Bazley's bounds for two charged anyons with statistics parameter 2/3 in a trap

Two anyons in a plane gain the phase exp(iπα), α = 2/3, on exchange, and their wavefunction vanishes at contact. They have H = ½(p₁² + p₂² + r₁² + r₂²) + V in oscillator units, with V = 8/r at distance r. E is the lowest level with relative angular momentum −2 + α and an unexcited centre of mass.

Bounds are rounded outwards (lower ones down, upper ones up). Gaps and other percentages come from the printed numbers.

Write the state as f(r) times the free r^(4/3) exp(−r²/4). On f, H = 10/3 + K + V, and means ⟨…⟩ have the weight r^(11/3) exp(−r²/2). Here Krᵏ = k rᵏ − k(k + 8/3) rᵏ⁻², so Kr² = −28/3 + 2r² and Kr⁴ = −(80/3)r² + 4r⁴. ⟨Krᵏ⟩ = 0 and ⟨r⟩ = μ = √2 Γ(17/6)/Γ(7/3) ≈ 2.048363 give ⟨r⁻¹⟩ = (3/11)μ, ⟨r²⟩ = 14/3, ⟨r³⟩ = (17/3)μ, ⟨r⁴⟩ = 280/9, ⟨r⁵⟩ = (391/9)μ, ⟨r⁶⟩ = 7280/27, ⟨r⁷⟩ = (11339/27)μ, ⟨r⁸⟩ = 232960/81 and ⟨r⁹⟩ = (396865/81)μ.

K has eigenfunctions f₀ = 1, f₁ = 1 − (3/14)r² and f₂ = 1 − (3/7)r² + (9/280)r⁴, at 0, 2 and 4, and ⟨f₁²⟩ = ⟨1 − (3/7)r² + (9/196)r⁴⟩ = 1 − 2 + 10/7 = 3/7 and ⟨f₂²⟩ = ⟨1 − (6/7)r² + (243/980)r⁴ − (27/980)r⁶ + (81/78400)r⁸⟩ = 1 − 4 + 54/7 − 52/7 + 104/35 = 9/35. If P projects on the first n, Schwarz's inequality gives Bazley's V ≥ P(PV⁻¹P)⁻¹P. K plus this smaller operator is an n × n matrix with all other levels untouched, so its levels are lower bounds. V⁻¹ = r/8 needs
⟨f₀|r|f₀⟩ = ⟨r⟩ = μ
⟨f₀|r|f₁⟩ = ⟨r − (3/14)r³⟩ = μ − (17/14)μ = −(3/14)μ
⟨f₁|r|f₁⟩ = ⟨r − (3/7)r³ + (9/196)r⁵⟩ = μ − (17/7)μ + (391/196)μ = (111/196)μ
⟨f₀|r|f₂⟩ = ⟨r − (3/7)r³ + (9/280)r⁵⟩ = μ − (17/7)μ + (391/280)μ = −(9/280)μ
⟨f₁|r|f₂⟩ = ⟨r − (9/14)r³ + (243/1960)r⁵ − (27/3920)r⁷⟩ = μ − (51/14)μ + (10557/1960)μ − (11339/3920)μ = −(117/784)μ
⟨f₂|r|f₂⟩ = ⟨r − (6/7)r³ + (243/980)r⁵ − (27/980)r⁷ + (81/78400)r⁹⟩ = μ − (34/7)μ + (10557/980)μ − (11339/980)μ + (11339/2240)μ = (6381/15680)μ.
Normalized, V⁻¹ ≈ [[0.2560, −0.08381, −0.01623], [−0.08381, 0.3383, −0.1151], [−0.01623, −0.1151, 0.4052]], which is inverted before rounding.
n = 1 gives the level 8/(μ) ≈ 3.906, but f₁ stays at 2, so only E − 10/3 ≥ 2.
For n = 2, inverting and adding K gives [[4.250, 1.053], [1.053, 5.216]], with lowest eigenvalue 4.733 − √(0.483² + 1.053²) ≈ 3.575 < 4, so E − 10/3 ≥ 3.574.
For n = 3, inverting and adding K gives [[4.3513, 1.2588, 0.5318], [1.2588, 5.6359, 1.0832], [0.5318, 1.0832, 6.7968]], with lowest eigenvalue 3.576 < 6, so E − 10/3 ≥ 3.575.

From above, ⟨1/r − (3/14)r⟩ = (3/11)μ − (3/14)μ = (9/154)μ and ⟨1/r − (3/7)r + (9/196)r³⟩ = (3/11)μ − (3/7)μ + (51/196)μ = (225/2156)μ give the Ritz matrix [[4.469, 1.463], [1.463, 5.990]], with lowest eigenvalue 5.2295 − √(0.7605² + 1.463²) ≈ 3.581. Here are the bounds on E − 10/3, with gaps relative to V's shift of this level, about 3.58.
n | lower | upper | gap
1 | 2.000 | 4.470 | 69%
2 | 3.5749 | 3.5810 | 0.17%
4 | 3.57577 | 3.57597 | 0.0056%
8 | 3.575812 | 3.575897 | 0.0024%
16 | 3.575846 | 3.575872 | 0.00073%
32 | 3.5758588 | 3.5758658 | 0.00020%
The last step divides the gap by 0.00073/0.00020 ≈ 3.7 ≈ 2^1.9, and 80% of the rest is the lower bound's, measured from the middle of the final enclosure. Even functions miss the cusp f′(0)/f(0) = 24/11. Inner projections and Rayleigh–Ritz on 6 powers of r, odd ones included (20 ms), give 3.57586438635 ≤ E − 10/3 ≤ 3.57586438648. Altogether 6.90919771968 ≤ E ≤ 6.90919771982.